Density-matrix bounds for HSCl as the orbital space grows

The model geometry is Cs, with these bond lengths in Å: S–Cl 2.06; S–H 1.35. Angle: H–S–Cl 96°. H(M) is the Coulomb Hamiltonian of 10 electrons in the 5 highest filled orbitals of restricted Hartree–Fock/def2-TZVP and the first M − 5 of their MP2 natural virtual orbitals, with 12 inner orbitals (10 a′, 2 a″) kept full. This finite model is defined by its integrals in double precision, and its lower bounds say nothing about the continuum.

Orbitals (Cs labels; main atomic weights; outer means beyond the valence shells):
1 (a′): σ(S–H); S 3p 44%, Cl 3p 28%
2 (a′): σ(S–Cl); Cl 3p 52%, S 3p 39%
3 (a″): π(S–Cl); Cl 3p 73%, S 3p 27%
4 (a′): in-plane π*(S–Cl); Cl 3p 74%, S 3p 15%
5 (a″): π*(S–Cl); S 3p 73%, Cl 3p 27%
6 (a′): σ*(S–Cl); S 3p 47%, Cl 3p 33%, non-valence 13%
7 (a′): partly outer
8 (a″), 9 (a′): outer
10 (a″), 11 (a′): outer Cl d

E(M) is its lowest singlet eigenvalue, in millihartree (mEh) from the Hartree–Fock determinant Φ, at −857.6220 hartree. How tight are the lower bounds at M = 6, 7, 8, 9 and 11, and does a bound for one space hold in the next?

Energy bounds are rounded outwards (lower ones down, upper ones up), and the tabulated MP2, CCSD and CCSD(T) energies towards E. The gaps and percentages that follow come from the printed numbers, and are rounded up where marked ≤.

⟨H⟩ is linear in the one- and two-electron density matrices (the moments), so its minimum under conditions that every state obeys is a lower bound, here certified in interval arithmetic. The minimizing moments are called the optimum. With annihilators a, occupations n = a†a and their total N, ⟨B†B⟩ ≥ 0 for any linear combination B of monomials aa (D), a†a† (Q) or a†a (G). For aaa (T1) or a†aa (T2), the three-electron terms cancel in ⟨B†B + BB†⟩ ≥ 0. The moments are spin-invariant, and obey the sum rules ⟨X(N − 10)⟩ = ⟨XS_z⟩ = 0 for X = 1 or a†a.

The MP2 occupations of orbitals 6 to 11 are 0.031, 0.021, 0.020, 0.017, 0.016, 0.015. Full CI gives the trial states Ψ, which are numerically exact.
M | determinants | totally symmetric singlet functions | distinct moments | E ≤
6 | C(6,5)² = 36 | 13 | 204 | −14.8822
7 | C(7,5)² = 441 | 106 | 365 | −26.9541
8 | C(8,5)² = 3,136 | 606 | 583 | −43.6031
9 | C(9,5)² = 15,876 | 2,688 | 918 | −62.69
11 | C(11,5)² = 213,444 | 30,632 | 1,969 | −104.41

Lower bounds, each with its gap over the correlation energy −E(M) and its seconds (– was not run):
M | DQ | DQG | DQG+T1 | DQG+T1+T2
6 | −14.8823 (≤ 0.00068%, 0.04) | −14.8823 (≤ 0.00068%, 0.09) | −14.8823 (≤ 0.00068%, 0.2) | −14.8823 (≤ 0.00068%, 0.7)
7 | −49.9 (85%, 0.1) | −28.347 (5.2%, 0.2) | −28.007 (3.9%, 0.4) | −26.9714 (0.064%, 2.6)
8 | −180.2 (313%, 0.2) | −52.38 (20%, 0.5) | −48.06 (10%, 0.9) | −43.7706 (0.38%, 8.0)
9 | −441 (603%, 0.8) | −81.32 (30%, 1.3) | −69.39 (11%, 3.2) | –
11 | −1319 (1163%, 3.4) | −140.4 (34%, 5.2) | −119.78 (15%, 14) | –
At M = 6 there are only two holes, for which Q is exact.

At M = 7 (moments are uncertified), the DQG optimum violates T2, for example on orbitals 1 [σ(S–H)], 2 [σ(S–Cl)], 4 [in-plane π*(S–Cl)] and 6 [σ*(S–Cl)]. Take B₁ = a†₂↓a₆↑a₁↑, B₂ = a†₂↓a₆↑a₄↑ and B₃ = a†₂↓a₆↑a₂↑ (braces are anticommutators).
rounded mean of | Ψ | DQG
{B₁†, B₁} = n₁↑(1−n₂↓)n₆↑ + (1−n₁↑)n₂↓(1−n₆↑) = n₂↓ − n₁↑n₂↓ + n₁↑n₆↑ − n₂↓n₆↑ | 0.01157 | 0.01111
{B₂†, B₂} = (1−n₂↓)n₄↑n₆↑ + n₂↓(1−n₄↑)(1−n₆↑) | 0.01022 | 0.01039
{B₃†, B₃} = n₂↑(1−n₂↓)n₆↑ + (1−n₂↑)n₂↓(1−n₆↑) | 0.00266 | 0.00215
{B₁†, B₂} = [(1−n₂↓)n₆↑ − n₂↓(1−n₆↑)]a†₁↑a₄↑ = −(n₂↓ − n₆↑)a†₁↑a₄↑ | −0.00276 | −0.00209
{B₁†, B₃} = [(1−n₂↓)n₆↑ − n₂↓(1−n₆↑)]a†₁↑a₂↑ = −(n₂↓ − n₆↑)a†₁↑a₂↑ | −0.00411 | −0.00386
{B₂†, B₃} = [(1−n₂↓)n₆↑ − n₂↓(1−n₆↑)]a†₄↑a₂↑ = −(n₂↓ − n₆↑)a†₄↑a₂↑ | −0.00218 | −0.00265
For B = B₁ + B₂ + 3B₃, the last column gives ⟨B†B + BB†⟩ = 0.01111 + 0.01039 + 9×0.00215 − 2×0.00209 − 6×0.00386 − 6×0.00265 = −0.00239, against 0.00247 in Ψ. Alone, this 3×3 block gives E ≥ −28.327, closing 1.4% of the gap.

At M = 8, the DQG optimum violates T1, for example on orbitals 2 [σ(S–Cl)], 3 [π(S–Cl)], 5 [π*(S–Cl)], 6 [σ*(S–Cl)], 7 [partly outer] and 8 [outer]. Take B₁ = a₅↑a₃↑a₂↓, B₂ = a₈↑a₇↓a₅↑ and B₃ = a₈↑a₆↓a₃↑.
rounded mean of | Ψ | DQG
{B₁†, B₁} = n₂↓n₃↑n₅↑ + (1−n₂↓)(1−n₃↑)(1−n₅↑) = 1 − n₂↓ − n₃↑ − n₅↑ + n₂↓n₃↑ + n₂↓n₅↑ + n₃↑n₅↑ | 0.9782 | 0.9780
{B₂†, B₂} = n₅↑n₇↓n₈↑ + (1−n₅↑)(1−n₇↓)(1−n₈↑) | 0.0017 | 0.0017
{B₃†, B₃} = n₃↑n₆↓n₈↑ + (1−n₃↑)(1−n₆↓)(1−n₈↑) | 0.0022 | 0.0015
{B₁†, B₂} = [n₅↑ + (1−n₅↑)]a†₂↓a†₃↑a₈↑a₇↓ = a†₂↓a†₃↑a₈↑a₇↓ | 0.0122 | 0.0246
{B₁†, B₃} = −[n₃↑ + (1−n₃↑)]a†₂↓a†₅↑a₈↑a₆↓ = −a†₂↓a†₅↑a₈↑a₆↓ | −0.0315 | −0.0384
{B₂†, B₃} = [n₈↑ + (1−n₈↑)]a†₅↑a†₇↓a₆↓a₃↑ = a†₅↑a†₇↓a₆↓a₃↑ | 0.0001 | 0.0006
For B = B₁ − 9B₂ + 12B₃, the last column gives ⟨B†B + BB†⟩ = 0.9780 + 81×0.0017 + 144×0.0015 − 18×0.0246 − 24×0.0384 − 216×0.0006 = −0.1623, against 0.4355 in Ψ. Alone, this 3×3 block gives E ≥ −52.34, closing 0.5% of the gap.

At M = 8, the DQG optimum violates T2, for example on orbitals 3 [π(S–Cl)], 5 [π*(S–Cl)] and 8 [outer]. Take B₁ = a†₃↓a₅↑a₃↑ and B₂ = a†₈↓a₈↑a₅↑.
rounded mean of | Ψ | DQG
{B₁†, B₁} = n₃↑(1−n₃↓)n₅↑ + (1−n₃↑)n₃↓(1−n₅↑) = n₃↓ − n₃↑n₃↓ + n₃↑n₅↑ − n₃↓n₅↑ | 0.0010 | 0.0014
{B₂†, B₂} = n₅↑n₈↑(1−n₈↓) + (1−n₅↑)(1−n₈↑)n₈↓ | 0.0015 | 0.0000
{B₁†, B₂} = −[n₅↑ + (1−n₅↑)]a†₃↑a†₈↓a₈↑a₃↓ = −a†₃↑a†₈↓a₈↑a₃↓ | 0.0008 | 0.0011
In the last column B₂ has a mean square of about zero, which by Cauchy–Schwarz leaves no room for such a cross term. For B = B₁ − B₂, ⟨B†B + BB†⟩ = 0.0014 + 0.0000 − 2×0.0011 = −0.0008, against 0.0009 in Ψ. Alone, this 2×2 block gives E ≥ −52.32, closing 0.7% of the gap.

At M = 9, the DQG optimum violates T1, for example on orbitals 2 [σ(S–Cl)], 6 [σ*(S–Cl)] and 9 [outer]. For B = a₉↑a₆↑a₂↑, {B†, B} = n₂↑n₆↑n₉↑ + (1−n₂↑)(1−n₆↑)(1−n₉↑) = 1 − n₂↑ − n₆↑ − n₉↑ + n₂↑n₆↑ + n₂↑n₉↑ + n₆↑n₉↑ has the mean 0.0026 in Ψ, but −0.0013 in that optimum. Alone, this inequality gives E ≥ −81.28, closing 0.2% of the gap.

The best bounds enclose the fall in E at each step. The last two columns name the first trial state that lies below the smaller space's lower bound.
step | at least | at most | undercuts DQG | undercuts DQ
6 → 7 | −14.8823 − (−26.9541) = 12.0718 | −14.8822 − (−26.9714) = 12.0892 | M = 7 | M = 7
7 → 8 | −26.9714 − (−43.6031) = 16.6317 | −26.9541 − (−43.7706) = 16.8165 | M = 8 | M = 9
8 → 9 | −43.7706 − (−62.69) = 18.9194 | −43.6031 − (−69.39) = 25.7869 | M = 9 | none here
9 → 11 | −69.39 − (−104.41) = 35.02 | −62.69 − (−119.78) = 57.09 | M = 11 | none here
So a bound does not carry over: the best one for M = 6, 7, 8 or 9 is provably false in the next space.

Floating-point approximations, and the side of E(M) on which the bounds put them:
M | MP2 | CCSD | CCSD(T)
6 | −9.4 above | −14.8822 undecided | −14.8822 undecided
7 | −18.2 above | −26.787 above | −26.906 above
8 | −33.2 above | −43.10 above | −43.500 above
9 | −49.6 above | −62.04 above | −62.54 above
11 | −86.4 above | −103.53 above | −104.12 above
With all 63 virtual orbitals, MP2 gives −235.3.